The vertical singlet–triplet gap of HCCN, by partitioning

HCCN is linear, in the order H–C–C′–N along z. It has C–H = 1.07 Å, C–C′ = 1.30 Å and C′–N = 1.21 Å. Ĥ is the Coulomb Hamiltonian of 14 electrons (6 more are frozen) in 10 orbitals: 4σ² 5σ² 6σ² 7σ² 1π⁴ 2π² of Hartree–Fock (ROHF) in cc-pVDZ, and the lowest 2 of the 5 virtual combinations closest to the STO-3G space. Its rounded integrals define a finite-basis problem, not the continuum one. Energies are in mEh, with totals counted from E(ROHF) = −130.639 Eh. The spin-averaged Fock levels are 4σ −1216 (53% on N), 5σ −1017 (44% on C), 6σ −765 (55% on C), 7σ −577 (90% on N), 1π −506 (48% on C′), 2π −178 (78% on C) and 3π 362 (51% on C′). Percentages are uncertified weights of orbitals on atoms and, below, of vectors in excitations i → a of the ROHF determinant (only the largest are listed). The active orbitals are then relaxed to minimize the mean energy of the two states below (CASSCF), and keep their names.

Bound G = E(triplet) − E(singlet) between the lowest states of each spin in these orbitals (labels in C₂v), from growing sets of perturbatively selected configurations. Bounds are rounded outwards. Widths are taken from the printed bounds; other table entries, intermediate steps and diagnostics use unrounded values.

As an exception, the bounds on G come from the printed bounds on the two energies. The Ritz bound U is rounded up.

Each set starts from the heaviest configuration in its spin's lowest state, as found by an untimed diagonalization. The kept configurations give a Ritz bound U, with residual r. Replacing Ĥ's block among the others by anything smaller gives a lower bound, as a small Schur complement. Two choices are a flat floor q, and a scaled diagonal U + κ(D − U), with D each configuration's mean energy. The best q and κ are found from that whole block, and proved by Cholesky factorizations. For small r, the scaled bound is usually about U − e₂/κ, where e₂ = Σr²/(D − U) is the second-order correction.

The singlet (1308 ¹A₁ states) starts from another filling of 2π². Left outside is a state that is 85% other fillings of 2π², too low for a useful κ. With a residual norm of 365.50 and q = −57, the flat bound is 2.33 − √(59.33² + 365.50²) ≈ −368.0.
kept | ms | U | ‖r‖ | q | flat bound | e₂ | κ | scaled bound | state that limits κ
1 | 380 | 61.7 | 365 | −57 | −368.0 | – | – | – | 85% other fillings of 2π²
6 | 730 | 2.5 | 259 | 118 | −276.4 | 68.7 | 0.22 | −232.5 | 50% 1π → 2π
24 | 720 | −45.1 | 166 | 187 | −145.2 | 21.2 | 0.35 | −109.3 | 34% 7σ² → 2π 3π
87 | 760 | −65.5 | 89.1 | 437 | −159.8 | 4.35 | 0.44 | −81.5 | 38% 7σ² → 2π 3π
241 | 750 | −69.5 | 38.3 | 573 | −97.6 | 0.653 | 0.60 | −70.9 | 30% 7σ² 1π → 2π 3π²
589 | 1800 | −70.199 | 10.9 | 612 | −70.394 | 0.0414 | 0.65 | −70.267 | 19% 6σ² 1π 2π → 3π⁴
With 241 kept, the scaled bound is 0.66 under the uncertified −70.241, and the flat one 27. Plain U − e₂ is no bound: with 6 kept it gives −66.2, above that −70.241.

The triplet (1746 ³A₂ states) starts from ROHF's occupations. Its largest second-order terms are 63.0 (1π² → 3π²), 48.5 (1π → 3π) and 15.6 (1π² → 2π 3π). With a residual norm of 356.72 and q = 55, the flat bound is 28.68 − √(26.32² + 356.72²) ≈ −329.1.
kept | ms | U | ‖r‖ | q | flat bound | e₂ | κ | scaled bound | state that limits κ
1 | 3600 | 2.4 | 357 | 55 | −329.1 | 152 | 0.12 | −303.8 | 49% 1π → 2π
7 | 2500 | −26.8 | 321 | 111 | −286.9 | 105 | 0.29 | −232.9 | 36% 1π → 2π
28 | 1700 | −89.7 | 157 | 323 | −146.2 | 19.3 | 0.55 | −126.2 | 26% 7σ² → 2π 3π
106 | 1500 | −107.3 | 78.9 | 592 | −117.6 | 3.43 | 0.58 | −114.1 | 37% 7σ² 1π → 2π 3π²
314 | 1600 | −110.31 | 33.7 | 750 | −111.76 | 0.496 | 0.66 | −111.11 | 11% 6σ² 1π → 3π³
788 | 2900 | −110.759 | 10.9 | 917 | −110.883 | 0.0459 | 0.76 | −110.823 | 14% 4σ² 7σ² → 2π² 3π²
With 314 kept, the scaled bound is 0.30 under the uncertified −110.806, and the flat one 0.95. Plain U − e₂ is no bound: with 28 kept it gives −109.0, above that −110.806. Ignoring the signs outside the kept 314, as Gershgorin's discs do, would cut κ from 0.66 to −0.13.

Factorizations show that no other symmetry of either spin in this space falls below its bound. Row by row, with the better lower bound, G lies in [−365.5, 370.4], [−235.4, 205.7], [−81.1, 19.6], [−48.6, −25.8], [−41.61, −39.41] and [−40.624, −40.492]. The last is [−1.1055, −1.1018] eV, with a width of 0.33% of the uncertified |G| = 40.57 mEh. In this space the triplet is lower, as row 4 is the first to show.